Bounds without integrals for a hindered plane rotor

(a) A plane rotor has H = −d²/dθ² + V with V = −4 cos 2θ − cos 4θ, on 2π-periodic functions and in units of its rotational constant. E₀ is its lowest energy. Enclose E₀ between the extremes of local energies.
(b) As in (a), with V = −4 cos 2θ − 4 cos 4θ.
(c) As in (a), with V = −4 cos 2θ − 9 cos 4θ.

Bounds are rounded outwards (lower ones down, upper ones up). Gaps and percentages come from the rounded numbers as printed.

(a) The ground state has no node, so work among states even in θ. With c = cos θ ∈ [−1, 1], V = 3 − 8c⁴.

The positive function φ = exp(−∫W dθ) has the local energy U = Hφ/φ = V + W′ − W². Barta's inequality gives E₀ ≥ inf U. If φ has finite energy, its energy is an average of U, so E₀ ≤ sup U too.

With W = ac sin θ, U = (a² − 8)c⁴ + (2a − a²)c² + 3 − a, and inf U is largest near a = 3.19. For W = (13c/4) sin θ,
  W′ = 13c²/2 − 13/4 and W² = 169c²/16 − 169c⁴/16
  U = 41c⁴/16 − 65c²/16 − 1/4
  U + 15/8 = 41c⁴/16 − 65c²/16 + 13/8 = (41/16)(c² − 65/82)² + 39/2624 ≥ 0
so E₀ ≥ −15/8 = −1.875.

The same form can make sup U small instead. For W = 4c sin θ,
  W′ = 8c² − 4 and W² = 16c² − 16c⁴
  U = 8c⁴ − 8c² − 1
  −1 − U = 8c² − 8c⁴ = 8c²(1 − c²) ≥ 0
so E₀ ≤ −1. Here φ is smooth and bounded.

With W = (bc³ + ac) sin θ, U = b²c⁸ + (2ab − b²)c⁶ + (a² − 2ab + 4b − 8)c⁴ + (−a² + 2a − 3b)c² + 3 − a, and inf U is largest near a = 3.64 and b = −0.410. For W = (147c/40 − 9c³/20) sin θ,
  W′ = −9c⁴/5 + 87c²/10 − 147/40 and W² = −81c⁸/400 + 351c⁶/100 − 26901c⁴/1600 + 21609c²/1600
  U = 81c⁸/400 − 351c⁶/100 + 11221c⁴/1600 − 7689c²/1600 − 27/40
  U + 71/40 = (1 − c²)[(c² − 1/2)²(221/200 − 81c²/400) + 2(c² − 51/80)² + 7/640] ≥ 0
so E₀ ≥ −71/40 = −1.775.

The same form can make sup U small instead. For W = (37c/8 − 5c³/4) sin θ,
  W′ = −5c⁴ + 13c² − 37/8 and W² = −25c⁸/16 + 105c⁶/8 − 2109c⁴/64 + 1369c²/64
  U = 25c⁸/16 − 105c⁶/8 + 1277c⁴/64 − 537c²/64 − 13/8
  −77/50 − U = c²(c² − 11/12)²(985/96 − 25c²/16) + (131/768)(c² − 2/3)² + (397/43200 − 49c²/13824) ≥ 0
so E₀ ≤ −77/50 = −1.54. Here φ is smooth and bounded.

So −1.775 ≤ E₀ ≤ −1.540, a gap of 7.2% of the zero-point energy (3.27). Numerically (uncertified) E₀ ≈ −1.7263. On the same scale the lower bounds −1.875 and −1.775 miss it by 4.5% and 1.5%, and the upper bounds −1.000 and −1.540 by 22% and 5.7%.

(b) With c = cos θ ∈ [−1, 1], V = 24c² − 32c⁴.

With W = ac³ sin θ, U = a²c⁸ − a²c⁶ + (4a − 32)c⁴ + (24 − 3a)c², and inf U is largest near a = 4.88. For W = 5c³ sin θ,
  W′ = 20c⁴ − 15c² and W² = 25c⁶ − 25c⁸
  U = 25c⁸ − 25c⁶ − 12c⁴ + 9c²
  U + 7/2 = 25c⁸ − 25c⁶ − 12c⁴ + 9c² + 7/2 = (c² − 9/10)²(25c⁴ + 20c² + 15/4) + (37/80 − 9c²/20) ≥ 0
so E₀ ≥ −7/2 = −3.5.

The same form can make sup U small instead. For W = 8c³ sin θ,
  W′ = 32c⁴ − 24c² and W² = 64c⁶ − 64c⁸
  U = 64c⁸ − 64c⁶
  −U = 64c⁶(1 − c²) ≥ 0
so E₀ ≤ 0. Here φ is smooth and bounded.

With W = (bc³ + ac) sin θ, U = b²c⁸ + (2ab − b²)c⁶ + (a² − 2ab + 4b − 32)c⁴ + (−a² + 2a − 3b + 24)c² − a, and inf U is largest near a = 2.97 and b = 2.19. For W = (5c³/2 + 11c/4) sin θ,
  W′ = 10c⁴ − 2c² − 11/4 and W² = −25c⁸/4 − 15c⁶/2 + 99c⁴/16 + 121c²/16
  U = 25c⁸/4 + 15c⁶/2 − 451c⁴/16 + 231c²/16 − 11/4
  U + 91/30 = c²(c² − 9/10)²(25c²/4 + 75/4) + (1/2)(c² − 3/4)² + 1/480 ≥ 0
so E₀ ≥ −91/30 > −3.04.

The same form can make sup U small instead. For W = (c³/3 + 5c) sin θ,
  W′ = 4c⁴/3 + 9c² − 5 and W² = −c⁸/9 − 29c⁶/9 − 65c⁴/3 + 25c²
  U = c⁸/9 + 29c⁶/9 − 9c⁴ + 8c² − 5
  −333/125 − U = −c⁸/9 − 29c⁶/9 + 9c⁴ − 8c² + 292/125 = (c² − 4/5)²[(1 − c²)(c²/9 + 158/45) + 11/225] + (16/225)(c² − 9/10)² ≥ 0
so E₀ ≤ −333/125 < −2.66. Here φ is smooth and bounded.

So −3.04 ≤ E₀ ≤ −2.66, a gap of 7.2% of the zero-point energy (5.29). Numerically (uncertified) E₀ ≈ −2.706. On the same scale the lower bounds −3.50 and −3.04 miss it by 15% and 6.3%, and the upper bounds 0.00 and −2.66 by 51% and 0.87%.

(c) With c = cos θ ∈ [−1, 1], V = −72c⁴ + 64c² − 5.

With W = ac³ sin θ, U = a²c⁸ − a²c⁶ + (4a − 72)c⁴ + (64 − 3a)c² − 5, and inf U is largest near a = 7.45. For W = (22c³/3) sin θ,
  W′ = 88c⁴/3 − 22c² and W² = 484c⁶/9 − 484c⁸/9
  U = 484c⁸/9 − 484c⁶/9 − 128c⁴/3 + 42c² − 5
  U + 237/40 = (c² − 19/20)²(484c⁴/9 + 242c²/5 + 683/900) + (86437/360000 − 269c²/1125) ≥ 0
so E₀ ≥ −237/40 > −5.93.

The same form can make sup U small instead. For W = 12c³ sin θ,
  W′ = 48c⁴ − 36c² and W² = 144c⁶ − 144c⁸
  U = 144c⁸ − 144c⁶ − 24c⁴ + 28c² − 5
  −1 − U = −144c⁸ + 144c⁶ + 24c⁴ − 28c² + 4 = (1 − c²)[(c² − 1/4)²(144c² + 63) + 9(c² − 1/12)²] ≥ 0
so E₀ ≤ −1. Here φ is smooth and bounded.

So −5.93 ≤ E₀ ≤ −1.00, a gap of 63% of the zero-point energy (7.87). Numerically (uncertified) E₀ ≈ −5.129. On the same scale the lower bound misses it by 10%, and the upper by 52%.